Lower bounds from smaller clusters, for a biexciton with hole mass 1.5 and electron masses 3 and 1

Four point charges move in continuous three-dimensional space, with H = Σ pᵢ²/2mᵢ + Σᵢ<ⱼ qᵢqⱼ/rᵢⱼ and ħ = 1. Particles 1 to 4 have charges −1, +1, +1, −1 and masses 3, 1.5, 1.5, 1. E is the bottom of the spectrum, at zero total momentum, with identical particles symmetric in space. Labels such as 12 name groups of particles. Bound E by splitting H.

Bounds are rounded outwards (lower ones down, upper ones up), with the hydrogen molecules' inverse masses rounded down. Gaps, and percentages of them, come from the printed numbers.

If H is split into pieces, E is at least the sum of their ground energies. An attraction −g/r with kinetic energy νk²/2, where the momentum k is conjugate to the separation, has the ground energy −g²/(2ν). An isolated pair has ν = 1/mᵢ + 1/mⱼ:
attracting pairs | g | ν | energy alone
12, 13 | 1 | 1 | −0.5
24, 34 | 1 | 5/3 | −0.3

Drop the repulsions (14, 23) and divide each particle's kinetic energy equally among its attractions. Rounded down, the pairs get ν₁₂ = ν₁₃ = 0.5; ν₂₄ = ν₃₄ = 5/6, so E ≥ −½[2 × 1/0.5 + 2 × 1/(5/6)] = −3.2000. Better, particle 1 gives 0.5 to 12 and 0.5 to 13; 2 gives 0.75 to 12 and 0.25 to 24; 3 gives 0.75 to 13 and 0.25 to 34; 4 gives 0.5 to 24 and 0.5 to 34. Then ν₁₂ = ν₁₃ = ν₂₄ = ν₃₄ = 2/3, and E ≥ −½[4 × 1/(2/3)] = −3.0000.

At zero total momentum p₁ can be eliminated, and any combination Σcₙpₙ with cⱼ − cᵢ = 1 (and c₁ = 0) is conjugate to the separation of i and j. A semidefinite program picks
k₁₂ = p₂ + 0.25p₃ + 0.46p₄, ν₁₂ = 0.817
k₁₃ = 0.25p₂ + p₃ + 0.46p₄, ν₁₃ = 0.817
k₂₄ = −0.32p₂ + 0.12p₃ + 0.68p₄, ν₂₄ = 1.059
k₃₄ = 0.12p₂ − 0.32p₃ + 0.68p₄, ν₃₄ = 1.059
To three decimals, Σνk² is 0.992p₂² + 0.992p₃² + 1.325p₄² + 0.654p₂·p₃ + 0.652p₂·p₄ + 0.652p₃·p₄, and twice the kinetic energy is p₂² + p₃² + 1.333p₄² + 0.667p₂·p₃ + 0.667p₂·p₄ + 0.667p₃·p₄. Unrounded, the latter minus the former is positive semidefinite. So E ≥ −½[2 × 1/0.817 + 2 × 1/1.059] ≥ −2.1683.

A triple can also keep part of a repulsion. Each takes a positive part of the kinetic form, which fixes its three ν (rounded here, with their shares of the isolated values; the rest of each is spent in triples that lack that pair). Its energy is at least inf (hφ)/φ for its Hamiltonian h and any φ > 0 (Barta). Here log φ is a polynomial of 255 terms in compactified distances, and Bernstein expansions verify the infimum. With optimized shares:
123: potential −0.61/r₁₂ − 0.61/r₁₃ + 0.68/r₂₃, with ν₁₂ = 0.5457 (55%), ν₁₃ = 0.5457 (55%), ν₂₃ = 0.2156 (16%). Its pair 12 alone would have −0.3409, and the triple is above −0.34453.
124 (and likewise 134): potential −0.39/r₁₂ − 0.61/r₂₄ + 0.5/r₁₄, with ν₁₂ = 0.4349 (43%), ν₂₄ = 0.8539 (51%), ν₁₄ = 0.1356 (10%). Its pair 24 alone would have −0.2179, and the triple is above −0.21917.
234: potential −0.39/r₂₄ − 0.39/r₃₄ + 0.32/r₂₃, with ν₂₄ = 0.6858 (41%), ν₃₄ = 0.6858 (41%), ν₂₃ = 0.0318 (2.4%). Its pair 24 alone would have −0.1109, and the triple is above −0.14709.
So E ≥ −0.34453 − 2 × 0.21917 − 0.14709 ≥ −0.9300.

Alternatively, keep all six forces. At each distance R of its nuclei, a hydrogen molecule's electrons lie above the clamped curve W(R), which includes 1/R and is bounded below separately. Let −ε(s) be the resulting lower bound on the nuclear motion sk²/2 + W, so that ε(0) = 1.1746. Reversing all charges, let 2 and 3 play the molecule's electrons, with an inverse mass of at least a = 0.6666, and keep only the relative motion of 1 and 4, whose inverse masses, rounded down, add up to ν = 1.3333. Scaling gives s = ν/a ≥ 2, and E ≥ −ε/a = −1.0118/0.6666 ≥ −1.5179. Better, give a share θ of the whole potential to this molecule, with a = 0.6599, and the rest to a second, of opposite charges, in which 1 and 4 play the electrons, with inverse mass b = 0.3333. What is left lets the nuclei vibrate with s = (1.3333 − 2b)/a ≥ 1 and (1.3332 − 2a)/b ≥ 0.04. So E ≥ −1.0118θ²/a − 1.1181(1 − θ)²/b, whose maximum, near θ = 0.686, is at least −1.0524. The value ε = 1.0118 isn't set by the well, but is all that is proved about W beyond R = 170.

From above, 200 correlated Gaussians give E ≤ −0.8270, in ball arithmetic. Relative to that energy:
pieces | E ≥ | gap | seconds
pairs, equal shares | −3.2000 | 287% | –
pairs, tuned shares | −3.0000 | 263% | –
pairs, mixed momenta | −2.1683 | 162% | 0.02
triples | −0.9300 | 12% | 66
one hydrogen molecule | −1.5179 | 84% | –
two hydrogen molecules | −1.0524 | 27% | –
Thus −0.9300 ≤ E ≤ −0.8270, from the row for triples. Triples close 92% of the gap that pairs leave.

The rest is uncertified. The triples' own trial energies add up to −0.9234, so up to about 6.4% of their gap comes from bounding them, and the rest from the splitting. With the repulsions dropped, the best triples would give about −2.10. In the Gaussian state the repulsion is 0.343 (14) and 0.362 (23), or 53% of the pairs' gap of 1.3413. Each triple's mean in that state exceeds its bound. The last column is the loss, relative to |E|, of the best splitting without that triple and its copies.
triple | mean | excess, over all copies | loss without it
123 | −0.31981 | 0.02472 | 29%
124 (×2) | −0.19280 | 0.05274 | 58%
234 | −0.12161 | 0.02548 | 13%

The relaxations' optimal ⟨1/r⟩, beside the Gaussian state's:
pairs | coupling | pairs' optimum | triples' optimum | Gaussians
12, 13 | −1 | 1.22 | 0.73 | 0.707
14 | +1 | dropped | 0.32 | 0.343
23 | +1 | dropped | 0.31 | 0.362
24, 34 | −1 | 0.944 | 0.51 | 0.473